Temple and Lehmann bounds for a power plus a logarithm in two dimensions, |m| = 1

In the continuum in two dimensions, H = −∇² + V(r) (ħ = 1, mass ½), with V(r) = r² − 15 ln r. Bound the lowest level E with |m| = 1, using N-term polynomials in r times r^(3/2) e^(−0.8r) or in r² times r^(3/2) e^(−0.125r²) as reduced radial functions. Errors are relative to the kinetic energy.

Bounds are rounded outwards (lower ones down, upper ones up), and Temple's parameter ρ is rounded down. Errors and the gap come from the printed numbers.

Temple's bound, E ≥ ⟨H⟩ − σ²/(ρ − ⟨H⟩) with σ² = ⟨H²⟩ − ⟨H⟩², follows from (H − E)(H − ρ) ≥ 0. It needs a ρ above ⟨H⟩ and no higher than the rest of this sector's spectrum. A validated node count allows ρ = −3.18. For reference, node counting gives −6.0714 < E < −6.0713, with a kinetic energy near 0.840. The tables give the N-term Ritz upper bound, that state's variance and Temple bound, and Lehmann's lower bound. Brackets give errors from the middle of the node count's interval.

For u = r^(3/2) e^(−0.8r), Hu/u = 2.4/r − 0.64 + r² − 15 ln r. ⟨1/r⟩ = 8/15 ≈ 0.533333, ⟨r²⟩ = 125/16 = 7.8125 and ⟨ln r⟩ ≈ 0.786114, so ⟨H⟩ ≈ −3.33921. The square is 5.76/r² − 3.072/r + 0.4096 + 4.8r − 1.28r² + r⁴ + 225 ln²(r) − 72 ln(r)/r + 19.2 ln r − 30r² ln r, so ⟨H²⟩ ≈ 2.4576 − 1.6384 + 0.4096 + 12.0000 − 10.0000 + 128.1738 + 202.9046 − 17.3868 + 15.0934 − 289.7142 ≈ 42.2996 and σ² ≈ 31.149. Temple subtracts 31.149/0.15921 ≈ 195.6.
With u normalized and ru added, the matrices of 1, H and H² are S ≈ [[1, 2.5], [2.5, 7.8125]], H ≈ [[−3.33921, −8.7574], [−8.7574, −14.6833]] and G ≈ [[42.2996, 126.446], [126.446, 636.26]]. From the unrounded entries, Ritz's equation is λ² − 1.93033λ − 17.7034 ≈ 0. Lehmann's bound, the best Temple bound in the span, is the root below ρ of det(G − ρH − λ(H − ρS)), here λ² + 170.625λ − 3946.43 ≈ 0.
N | Ritz | its σ² | its Temple bound | Lehmann
1 | −3.339 (325%) | 31.1 | −199 (23000%) | −199 (23000%)
2 | −3.3516 (324%) | 32.51 | −193 (22300%) | −192 (22100%)
3 | −4.85 (145%) | 27.6 | −21.4 (1820%) | −15.54 (1130%)
4 | −5.387 (81%) | 13.12 | −11.34 (627%) | −8.85 (331%)
6 | −5.576 (59%) | 18.15 | −13.16 (844%) | −8.10 (242%)
8 | −5.892 (21%) | 5.905 | −8.07 (238%) | −6.624 (66%)
At N = 8 (0.1 s), the Ritz state's innermost 1% of probability carries 43% of σ², and its outermost 1% carries 45%.

For u = r^(3/2) e^(−0.125r²), Hu/u = 1 + 0.9375r² − 15 ln r. ⟨r²⟩ = 8 and ⟨ln r⟩ ≈ 0.904539, so ⟨H⟩ ≈ −5.06809. The square is 1 + 1.875r² + 0.87890625r⁴ + 225 ln²(r) − 30 ln r − 28.125r² ln r, so ⟨H²⟩ ≈ 1.00000 + 15.00000 + 84.37500 + 220.37061 − 27.13618 − 259.77135 ≈ 33.8381 and σ² ≈ 8.153. Temple subtracts 8.153/1.888 ≈ 4.318.
Adding r²u gives S ≈ [[1, 8], [8, 96]], H ≈ [[−5.06809, −40.5447], [−40.5447, −334.537]] and G ≈ [[33.8381, 270.705], [270.705, 2879.76]]. From the unrounded entries, Ritz's equation is λ² + 5.38618λ + 1.61211 ≈ 0. Lehmann's is λ² + 1.94174λ − 69.8712 ≈ 0.
N | Ritz | its σ² | its Temple bound | Lehmann
1 | −5.068 (119%) | 8.15 | −9.39 (395%) | −9.39 (395%)
2 | −5.068 (119%) | 8.15 | −9.39 (395%) | −9.39 (395%)
3 | −5.563 (61%) | 5.36 | −7.82 (208%) | −7.27 (143%)
4 | −5.923 (18%) | 2.266 | −6.750 (81%) | −6.359 (34%)
6 | −6.040 (3.7%) | 0.407 | −6.183 (13%) | −6.139 (8.1%)
8 | −6.050 (2.5%) | 0.437 | −6.203 (16%) | −6.131 (7.1%)
At N = 8 (0.2 s), the Ritz state's innermost 1% of probability carries 21% of σ², and its outermost 1% carries 58%.

With ρ = −3.18, the tables give at best −6.131 ≤ E ≤ −6.050, a gap of 9.6%.